Density-matrix bounds for the mercaptomethyl cation (H₂CSH⁺) as it twists about C–S, (6e, 6o)

The model geometry is planar Cs, with these bond lengths in Å: C–S 1.62; C–H1 1.09; C–H2 1.09; S–H3 1.36. Angles: H1–C–S 117°, H2–C–S 124°, H3–S–C 99°. Dihedral: H1–C–S–H3 180°. From there the two halves turn rigidly about C–S, until the dihedral H1–C–S–H3 is θ = 180°, 160°, 140°, 125°, 110°, 100° and 90°. At each point H is the Coulomb Hamiltonian of 6 electrons in the 6 natural orbitals of a singlet CASSCF/cc-pVDZ solution, with 9 inner orbitals kept full. This finite model is defined by its integrals in double precision, and its lower bounds say nothing about the continuum.

Orbitals at 180° (main atomic weights):
1: σ(C–H2); H2 1s 37%, C 2p 36%
2: σ(C–S); S 3p 49%, C 2p 39%
3: π(C–S); S 3p 66%, C 2p 33%
4: π*(C–S); C 2p 65%, S 3p 32%
5: σ*(C–S); S 3p 39%, C 2p 24%, C 2s 21%
6: σ*(C–H2); H2 1s 55%, C 2p 28%

E(θ) is H's lowest singlet eigenvalue, in millihartree (mEh) from −436.831 hartree. The correlation energy will mean its depth below the restricted Hartree–Fock solution of H that is reached from Φ, the closed-shell determinant of these orbitals with most weight in that state. How do the lower bounds hold up along this path, and do MP2 or coupled cluster fall below them?

Energy bounds are rounded outwards (lower ones down, upper ones up), and MP2, CCSD and CCSD(T) energies towards E. The bounds' gaps, and the percentages that follow, come from the printed numbers.

⟨H⟩ is linear in the one- and two-electron density matrices (the moments), so its minimum under conditions that every state obeys is a lower bound, here certified in interval arithmetic. The minimizing moments are called the optimum. With annihilators a, occupations n = a†a and their total N, ⟨B†B⟩ ≥ 0 for any linear combination B of monomials aa (D), a†a† (Q) or a†a (G). For aaa (T1) or a†aa (T2), the three-electron terms cancel in ⟨B†B + BB†⟩ ≥ 0. The moments are spin-invariant, and obey the sum rules ⟨X(N − 6)⟩ = ⟨XS_z⟩ = 0 for X = 1 or a†a.

Full CI gives the trial state Ψ, which is numerically exact, so the gaps below are the lower bounds' own slack.
θ | natural occupations | weight of Φ | correlation energy | E ≤
180° | 1.98 1.97 1.93 0.07 0.03 0.02 | 0.94 | 73.5 | −75.283
160° | 1.98 1.97 1.93 0.07 0.03 0.02 | 0.94 | 73.7 | −69.462
140° | 1.98 1.97 1.92 0.08 0.03 0.02 | 0.94 | 73.9 | −52.385
125° | 1.98 1.97 1.92 0.08 0.03 0.02 | 0.94 | 73.6 | −32.987
110° | 1.98 1.97 1.92 0.09 0.03 0.02 | 0.94 | 71.9 | −9.306
100° | 1.98 1.97 1.93 0.08 0.03 0.02 | 0.94 | 68.2 | 7.477
90° | 1.98 1.98 1.96 0.04 0.02 0.02 | 0.96 | 57.3 | 20.196

Lower bounds, with each gap as a share of the correlation energy:
θ | DQ | DQG | DQG+T1 | DQG+T1+T2
180° | −308 (317%) | −80.81 (7.5%) | −76.629 (1.8%) | −75.500 (0.30%)
160° | −302 (316%) | −75.03 (7.6%) | −70.817 (1.8%) | −69.679 (0.29%)
140° | −283 (312%) | −58.07 (7.7%) | −53.765 (1.9%) | −52.598 (0.29%)
125° | −260 (308%) | −38.79 (7.9%) | −34.390 (1.9%) | −33.196 (0.28%)
110° | −231 (308%) | −15.21 (8.2%) | −10.725 (2.0%) | −9.508 (0.28%)
100° | −208 (316%) | 1.65 (8.5%) | 6.091 (2.0%) | 7.289 (0.28%)
90° | −165.5 (324%) | 15.75 (7.8%) | 19.248 (1.7%) | 20.098 (0.17%)
mean seconds | 0.07 | 0.1 | 0.3 | 1.6

Next is the DQG optimum, uncertified. An eigenvalue is the least value of a condition's mean square over B with coefficients of norm 1 (– if above −10⁻⁵).
θ | DQG gap | largest difference from Ψ's occupations | T1 eigenvalue | T2 eigenvalue | gap closed by T1
180° | 5.527 | 0.0074 | −0.0052 | −0.0088 | 76%
160° | 5.568 | 0.0076 | −0.0052 | −0.0087 | 76%
140° | 5.685 | 0.0079 | −0.0054 | −0.0086 | 76%
125° | 5.803 | 0.0081 | −0.0055 | −0.0086 | 76%
110° | 5.904 | 0.0078 | −0.0056 | −0.0086 | 76%
100° | 5.827 | 0.0071 | −0.0055 | −0.0084 | 76%
90° | 4.446 | 0.0043 | −0.0040 | −0.0064 | 79%

At 180°, Ψ has the leading weights |222000⟩ 0.944, |220200⟩ 0.026, |211110⟩ 0.012 (digits are occupations of that point's natural orbitals, in order). The DQG optimum violates T1, for example on orbitals 1 [σ(C–H2)], 3 [π(C–S)], 4 [π*(C–S)] and 6 [σ*(C–H2)]. Take B₁ = a₆↓a₆↑a₃↑ and B₂ = a₆↓a₄↑a₁↑ (braces are anticommutators).
rounded mean of | Ψ | DQG
{B₁†, B₁} = n₃↑n₆↑n₆↓ + (1−n₃↑)(1−n₆↑)(1−n₆↓) = 1 − n₃↑ − n₆↑ − n₆↓ + n₃↑n₆↑ + n₃↑n₆↓ + n₆↑n₆↓ | 0.0397 | 0.0427
{B₂†, B₂} = n₁↑n₄↑n₆↓ + (1−n₁↑)(1−n₄↑)(1−n₆↓) | 0.0026 | 0.0003
{B₁†, B₂} = [n₆↓ + (1−n₆↓)]a†₃↑a†₆↑a₄↑a₁↑ = a†₃↑a†₆↑a₄↑a₁↑ | 0.0070 | 0.0086
In the last column the cross term's size exceeds the Cauchy–Schwarz limit √(0.0427×0.0003) = 0.0036. For B = B₁ − 4B₂, ⟨B†B + BB†⟩ = 0.0427 + 16×0.0003 − 8×0.0086 = −0.0213, against 0.0253 in Ψ. Alone, this 2×2 block gives E ≥ −80.74, closing 1.3% of the gap.

That optimum also violates T2, for example on orbitals 1 [σ(C–H2)], 2 [σ(C–S)] and 6 [σ*(C–H2)]. Take B₁ = a†₂↓a₆↓a₁↑ and B₂ = a†₁↓a₆↓a₁↑.
rounded mean of | Ψ | DQG
{B₁†, B₁} = n₁↑(1−n₂↓)n₆↓ + (1−n₁↑)n₂↓(1−n₆↓) = n₂↓ − n₁↑n₂↓ + n₁↑n₆↓ − n₂↓n₆↓ | 0.0031 | 0.0017
{B₂†, B₂} = n₁↑(1−n₁↓)n₆↓ + (1−n₁↑)n₁↓(1−n₆↓) | 0.0030 | 0.0011
{B₁†, B₂} = −[n₁↑n₆↓ − (1−n₁↑)(1−n₆↓)]a†₁↓a₂↓ = (1 − n₁↑ − n₆↓)a†₁↓a₂↓ | −0.0016 | −0.0029
In the last column the cross term's size exceeds the Cauchy–Schwarz limit √(0.0017×0.0011) = 0.0014. For B = B₁ + B₂, ⟨B†B + BB†⟩ = 0.0017 + 0.0011 − 2×0.0029 = −0.0030, against 0.0029 in Ψ. Alone, this 2×2 block gives E ≥ −80.75, closing 1.1% of the gap.

At 110°, where the DQG gap is largest in mEh, Ψ has the leading weights |222000⟩ 0.937, |220200⟩ 0.033, |211110⟩ 0.011. The DQG optimum violates T2, for example on orbitals 2 [σ(C–S)], 3 [π(C–S)], 4 [π*(C–S)] and 5 [σ*(C–S)]. Take B₁ = a†₃↓a₄↑a₂↑ and B₂ = a†₄↓a₅↑a₄↑.
rounded mean of | Ψ | DQG
{B₁†, B₁} = n₂↑(1−n₃↓)n₄↑ + (1−n₂↑)n₃↓(1−n₄↑) = n₃↓ − n₂↑n₃↓ + n₂↑n₄↑ − n₃↓n₄↑ | 0.0397 | 0.0439
{B₂†, B₂} = n₄↑(1−n₄↓)n₅↑ + (1−n₄↑)n₄↓(1−n₅↑) | 0.0048 | 0.0023
{B₁†, B₂} = −[n₄↑ + (1−n₄↑)]a†₂↑a†₄↓a₅↑a₃↓ = −a†₂↑a†₄↓a₅↑a₃↓ | −0.0112 | −0.0133
In the last column the cross term's size exceeds the Cauchy–Schwarz limit √(0.0439×0.0023) = 0.0100. For B = B₁ + 3B₂, ⟨B†B + BB†⟩ = 0.0439 + 9×0.0023 − 6×0.0133 = −0.0152, against 0.0157 in Ψ. Alone, this 2×2 block gives E ≥ −15.12, closing 1.5% of the gap.

That optimum also violates T1, for example on orbitals 1 [σ(C–H2)], 3 [π(C–S)], 4 [π*(C–S)] and 6 [σ*(C–H2)]. Take B₁ = a₆↑a₃↓a₃↑ and B₂ = a₄↑a₃↑a₁↓.
rounded mean of | Ψ | DQG
{B₁†, B₁} = n₃↑n₃↓n₆↑ + (1−n₃↑)(1−n₃↓)(1−n₆↑) = 1 − n₃↑ − n₃↓ − n₆↑ + n₃↑n₃↓ + n₃↑n₆↑ + n₃↓n₆↑ | 0.0420 | 0.0457
{B₂†, B₂} = n₁↓n₃↑n₄↑ + (1−n₁↓)(1−n₃↑)(1−n₄↑) | 0.0017 | −0.0003
{B₁†, B₂} = −[n₃↑ + (1−n₃↑)]a†₃↓a†₆↑a₄↑a₁↓ = −a†₃↓a†₆↑a₄↑a₁↓ | −0.0039 | −0.0069
The last column's −0.0003 for B₂ is already impossible, and the cross term makes it worse. For B = B₁ + 4B₂, ⟨B†B + BB†⟩ = 0.0457 − 16×0.0003 − 8×0.0069 = −0.0143, against 0.0380 in Ψ. Alone, this 2×2 block gives E ≥ −15.17, closing 0.7% of the gap.

At 90°, Ψ has the leading weights |222000⟩ 0.961, |220200⟩ 0.014, |211110⟩ 0.0065. The DQG optimum violates T1, for example on orbitals 1 [σ(C–H2)], 4 [mixed], 5 [σ*(C–S)] and 6 [σ*(C–H2)]. Take B₁ = a₅↑a₄↓a₁↑ and B₂ = a₆↑a₄↓a₁↑.
rounded mean of | Ψ | DQG
{B₁†, B₁} = n₁↑n₄↓n₅↑ + (1−n₁↑)(1−n₄↓)(1−n₅↑) = 1 − n₁↑ − n₄↓ − n₅↑ + n₁↑n₄↓ + n₁↑n₅↑ + n₄↓n₅↑ | 0.0090 | 0.0064
{B₂†, B₂} = n₁↑n₄↓n₆↑ + (1−n₁↑)(1−n₄↓)(1−n₆↑) | 0.0016 | −0.0002
{B₁†, B₂} = [n₁↑n₄↓ − (1−n₁↑)(1−n₄↓)]a†₅↑a₆↑ = −(1 − n₁↑ − n₄↓)a†₅↑a₆↑ | −0.0032 | −0.0026
The last column's −0.0002 for B₂ is already impossible, and the cross term makes it worse. For B = B₁ + 2B₂, ⟨B†B + BB†⟩ = 0.0064 − 4×0.0002 − 4×0.0026 = −0.0048, against 0.0026 in Ψ. Alone, this 2×2 block gives E ≥ 15.86, closing 2.5% of the gap.

MP2, CCSD (iterated from the CISD amplitudes) and CCSD(T) are floating-point values for the same H, on the restricted Hartree–Fock solution that Φ relaxes to.
θ | HOMO–LUMO gap (hartree) | MP2 | CCSD | CCSD(T)
180° | 0.56 | −59.2 | −74.03 | −74.92
160° | 0.56 | −53.1 | −68.17 | −69.10
140° | 0.54 | −35.3 | −50.98 | −52.01
125° | 0.52 | −15.0 | −31.42 | −32.61
110° | 0.51 | 9.4 | −7.55 | −8.92
100° | 0.51 | 25.4 | 9.18 | 7.85
90° | 0.61 | 34.1 | 20.96 | 20.383
All the values shown lie above the upper bounds, and so above E.

One point's lower bound and another's upper bound enclose E(90°) − E(180°), which the trial energies put at 95.479.
conditions | at least | at most | width over that
DQG | 15.75 − (−75.283) = 91.033 | 20.196 − (−80.81) = 101.006 | 10%
DQG+T1 | 19.248 − (−75.283) = 94.531 | 20.196 − (−76.629) = 96.825 | 2.4%
DQG+T1+T2 | 20.098 − (−75.283) = 95.381 | 20.196 − (−75.500) = 95.696 | 0.33%
DQG proves that 180° is the lowest of these points in this orbital space, whereas DQ cannot rule out 160°, 140°, 125°, 110°, 100° or 90°.